Two-mode Rabi model with a Kerr term and a cross-Kerr term: second level of a sector

A doublet (σz = ±1, σ₊ = σ₋† = |↑⟩⟨↓|) couples to untruncated oscillators a and b. In units of a's quantum,
H = a†a + b†b + 2.5σz + 0.2a†²a² + 0.25a†a b†b + 0.1(ab + a†b†)(σ₊ + σ₋).
Enclose the second-lowest eigenvalue E among the states that H connects to |0,0,↓⟩ (no quanta in a, none in b).

Bounds are rounded outwards (lower ones down, upper ones up). Gaps and percentage errors come from the printed numbers.

abσ₊ annihilates |0,0,↓⟩, and a†b†σ₊ and a†b†σ₋ alternately generate |0,0,↓⟩, |1,1,↑⟩, |2,2,↓⟩, |3,3,↑⟩, |4,4,↓⟩, …. In this chain d(n) = ⟨n|H|n⟩ and β(n) = ⟨n−1|H|n⟩², counting sites from 0.
|2j,2j,↓⟩: d(2j) = 2j + 2j − 2.5 + 0.2(2j)(2j−1) + 0.25(2j)² = 1.8j² + 3.6j − 2.5, β(2j) = 0.01(2j)².
|2j+1,2j+1,↑⟩: d(2j+1) = (2j+1) + (2j+1) + 2.5 + 0.2(2j+1)(2j) + 0.25(2j+1)² = 1.8j² + 5.4j + 4.75, β(2j+1) = 0.01(2j+1)².
Thus d = −2.5, 4.75, 2.9, 11.95, 11.9, 22.75, 24.5, 37.15, … and β = 0, 0.01, 0.04, 0.09, 0.16, 0.25, 0.36, 0.49, ….

For any weight q > 0, a link can lower the energy by at most qψ(n)² + (β/q)ψ(n−1)², by a completed square. So H ≥ diag R, with R(n) = d(n) − q(n) − β(n+1)/q(n+1) and q(0) = 0. For the tail, q(2j) = 2(2j) and q(2j+1) = 2(2j+1) give
R(2j) = 1.8j² + 3.6j − 2.5 − 2(2j) − 0.005(2j+1) = 1.8j² − 0.41j − 2.505,
R(2j+1) = 1.8j² + 5.4j + 4.75 − 2(2j+1) − 0.005(2j+2) = 1.8j² + 1.39j + 2.74.
Beyond site 4, R(n) ≥ R(6) = 12.465 ≥ x = 2.868, so there the pivots of H − x, eliminated inwards by p(n) = d(n) − x − β(n+1)/p(n+1), are at least q(n). From q(5) = 10, rounding down:
p(4): 9.032 − 0.25/10 → 9.007
p(3): 9.082 − 0.16/9.007 → 9.064
p(2): 0.032 − 0.09/9.064 → 0.022
p(1): 1.882 − 0.04/0.022 → 0.063
p(0): −5.368 − 0.01/0.063 → −5.527
With one negative pivot, Sylvester's law of inertia allows at most one level below x, so E ≥ 2.868.

Cutting the chain after site 4 can only raise each level (Ritz). At x = 2.87, rounding up:
p(4): 9.03 → 9.03
p(3): 9.08 − 0.16/9.03 → 9.063
p(2): 0.03 − 0.09/9.063 → 0.021
p(1): 1.88 − 0.04/0.021 → −0.024
p(0): −5.37 + 0.01/0.024 → −4.953
Two are negative, so E < 2.87.

Likewise, with more digits and enough sites to converge, for levels 1 to 3:
level | uncoupled | lower | upper
1 | −2.5 | −2.5014 | −2.5013
2 | 2.9 | 2.8688 | 2.8689
3 | 4.75 | 4.7725 | 4.7726
Levels 2 and 3 stay at least 1.90 apart.

Levels 1 to 3 have the mean spacing D ≈ 3.64. Each row is a separate certificate, whose pivots keep more digits than the worked ones.
last site kept | lower (pivots) | upper (chain cut there) | gap/D | time
1 | −1.12 (tail) | 4.76 | 1.6 | 3 ms
2 | 2.863 | 2.879 | 0.0044 | 3 ms
3 | 2.868825 | 2.868847 | 6.0e-6 | 3 ms
4 | 2.868827655 | 2.868827709 | 1.5e-8 | 2 ms
(tail): set by the least R further out.

The uncertified eigenvector's largest weight is 99% on |2,2,↓⟩, with ⟨a†a⟩ ≈ 1.99, ⟨b†b⟩ ≈ 1.99 and ⟨σz⟩ ≈ −0.976. Second-order perturbation theory about site 2 gives 2.9 − 0.04/1.85 − 0.09/9.05 ≈ 2.86843, which is too low by 0.011% of D.